He₂³⁺ at a bond length of 2, lowest πu state: from a local energy fitted at a few configurations to a proof

An electron moves around two fixed nuclei on the z axis: A, of charge 2, at z = −1, and B, of charge 2, at z = 1. Its distances are a from A and b from B. E is the lowest level with angular momentum 1 about the z axis. In atomic units, without the constant Coulomb energy between A and B,
  H = −∇²/2 + V, with V = −2/a − 2/b.
A large variational calculation gives E ≈ −1.403299 (computed), and the continuum for this symmetry starts at 0. The task is to prove a lower bound without a basis set.

Use the prolate spheroidal coordinates λ = (a + b)/2 and μ = (a − b)/2, and let p = λ² − μ², so that λ ≥ 1, −1 ≤ μ ≤ 1 and V = −4λ/p. The lowest state is unique and has no nodes beyond those that its symmetry forces, so it is χ times a function of λ and μ that is even in μ, where χ = x + iy. As ∇²χ = 0, ∇²(χf) = χΔf, where Δf = ∇²f + 2∇χ·∇f/χ. Then
  |∇λ|² = (λ² − 1)/p, |∇μ|² = (1 − μ²)/p, ∇λ·∇μ = 0, Δλ = 4λ/p, Δμ = −4μ/p.

The local energy of φ = χ exp(−S) is
  W = Hφ/φ = V + ΔS/2 − |∇S|²/2.
For any state ψ of this form, integration by parts gives ⟨ψ|H − W|ψ⟩ = ∫|∇ψ − ψ∇φ/φ|²/2 ≥ 0, so E ≥ inf W (Barta's inequality). Here S must be finite inside the region. It may have cusps, but no kink across a surface, which would add a delta function to W. It is easy to choose the coefficients that maximize the lowest W on a sample of configurations, but that proves nothing, since the optimum tends to push W down wherever it is not sampled. So minimize W numerically to find a counterexample, a simple configuration where W is lower, add it to the sample, and optimize again. The coefficients are rounded one at a time, optimizing the rest again. Rounding can lower W a little. The final bound is a round number just below inf W, and its gap to E comes from the printed numbers. Where W can diverge, the constraint is that its leading coefficient is not negative. Limits are for ε → 0⁺.

Take S = αλ + βμ²/(5 + λ) + γ/λ, for which
  W = γ(λ² − 1)/(λ³p) − 2γ/(λp) + 2(α − 2)λ/p + β(1 − μ²)/(p(5 + λ)) − 4βμ²/(p(5 + λ)) − 2β²μ²(1 − μ²)/(p(5 + λ)²) − 2βλμ²/(p(5 + λ)²) + βμ²(λ² − 1)/(p(5 + λ)³) − (λ² − 1)(−γ/λ² + α − βμ²/(5 + λ)²)²/(2p).
The last two terms of S were picked by scanning about 25 simple ones, with constants sized from the variational wave function. That scan already optimized S over all configurations, and proved E ≥ −1.4232 with
  S = 1.534λ − 2.1μ²/(5 + λ) + 0.07/λ.
Here the coefficients are found again from a sample, and the known optimum's gap to E sets how finely to round, and when to stop.

Begin with a sample of typical configurations, drawn at random from the variational wave function and moved to the nearest points of a coarse grid:
  λ = 1.2, μ = 0.5 (0.70 from B): W ≈ −4.0336 + 2.0168α − 0.046613β − 1.1866γ − (0.42997α − 0.0027964β − 0.29859γ)² − (0.090542β)²
  λ = 3, μ = 0 (in the midplane): W = −4α²/9 + 8αγ/81 − 4γ²/729 + 2α/3 + β/72 − 10γ/243 − 4/3
  λ = 1.5, μ = 0 (in the midplane): W = −5α²/18 + 20αγ/81 − 40γ²/729 + 4α/3 + 8β/117 − 104γ/243 − 8/3
  λ = 2, μ = 0.5 (1.5 from B): W = −2α²/5 + αβ/245 + αγ/5 − 197β²/96040 − βγ/980 − γ²/40 + 16α/15 − 74β/5145 − γ/6 − 32/15

Round 1. The best coefficients for the sample are about γ = 0.24, β = −1.9 and α = 1.607, and the lowest W in it is then −1.4086.
A counterexample is λ = 1, μ = 0 (between A and B, in the midplane), where
  W = 2α + β/6 − 2γ − 4.
With these coefficients that is −1.583. Add it to the sample.

Round 2. The best coefficients for the sample are about γ = 0.27, β = −0.86 and α = 1.636, and the lowest W in it is then −1.4120.
A counterexample is λ = 1, μ = 1 − ε (at B), where
  εW → α − 13β/36 − γ − 2.
With these coefficients that is −0.32, so W → −∞. Add it to the sample.

Round 3. The best coefficients for the sample are about γ = 0.11, β = −1.6 and α = 1.536, and the lowest W in it is then −1.4156.
A counterexample is λ = 2, μ = 1 (on the axis, 1.0 from B), where
  W = −α²/2 + αβ/49 + αγ/4 − β²/4802 − βγ/196 − γ²/32 + 4α/3 − 221β/1029 − 5γ/24 − 8/3.
With these coefficients that is −1.4855. Add it to the sample.

Round 4. The best coefficients for the sample are about γ = 0.069, β = −2 and α = 1.526, and the lowest W in it is then −1.4194.
A counterexample is λ = 2.4, μ = 1 (on the axis, 1.4 from B), where
  W ≈ −2.0168 + 1.0084α − 0.12951β − 0.10273γ − (0.70711α − 0.012913β − 0.12276γ)².
With these coefficients that is −1.4282. Add it to the sample.

Round 5. The best coefficients for the sample are about γ = 0.075, β = −2.16 and α = 1.545, and the lowest W in it is then −1.4216.
A counterexample is λ = 2.7, μ = 1 (on the axis, 1.7 from B), where
  W ≈ −1.717 + 0.8585α − 0.09488β − 0.06696γ − (0.7071α − 0.01193β − 0.097γ)².
With these coefficients that is −1.4250. Add it to the sample.

Round 6. The best coefficients for the sample are about γ = 0.071, β = −2.1 and α = 1.535, and the lowest W in it is then −1.4226.
No configuration is much lower now. With S = 1.535λ − 2.1μ²/(5 + λ) + 0.071/λ, the inequality W ≥ −1.424, with its denominators cleared, was verified rigorously for all configurations by Bernstein subdivision. That proves E ≥ −1.424, which leaves a gap of 0.021 to the computed E. This bound is worse than the −1.4232 that the scan had already proved. Without rounding, the lowest W in the sample could reach −1.4222 (computed). So no coefficients can give more than about that, and the rest of the gap needs more terms.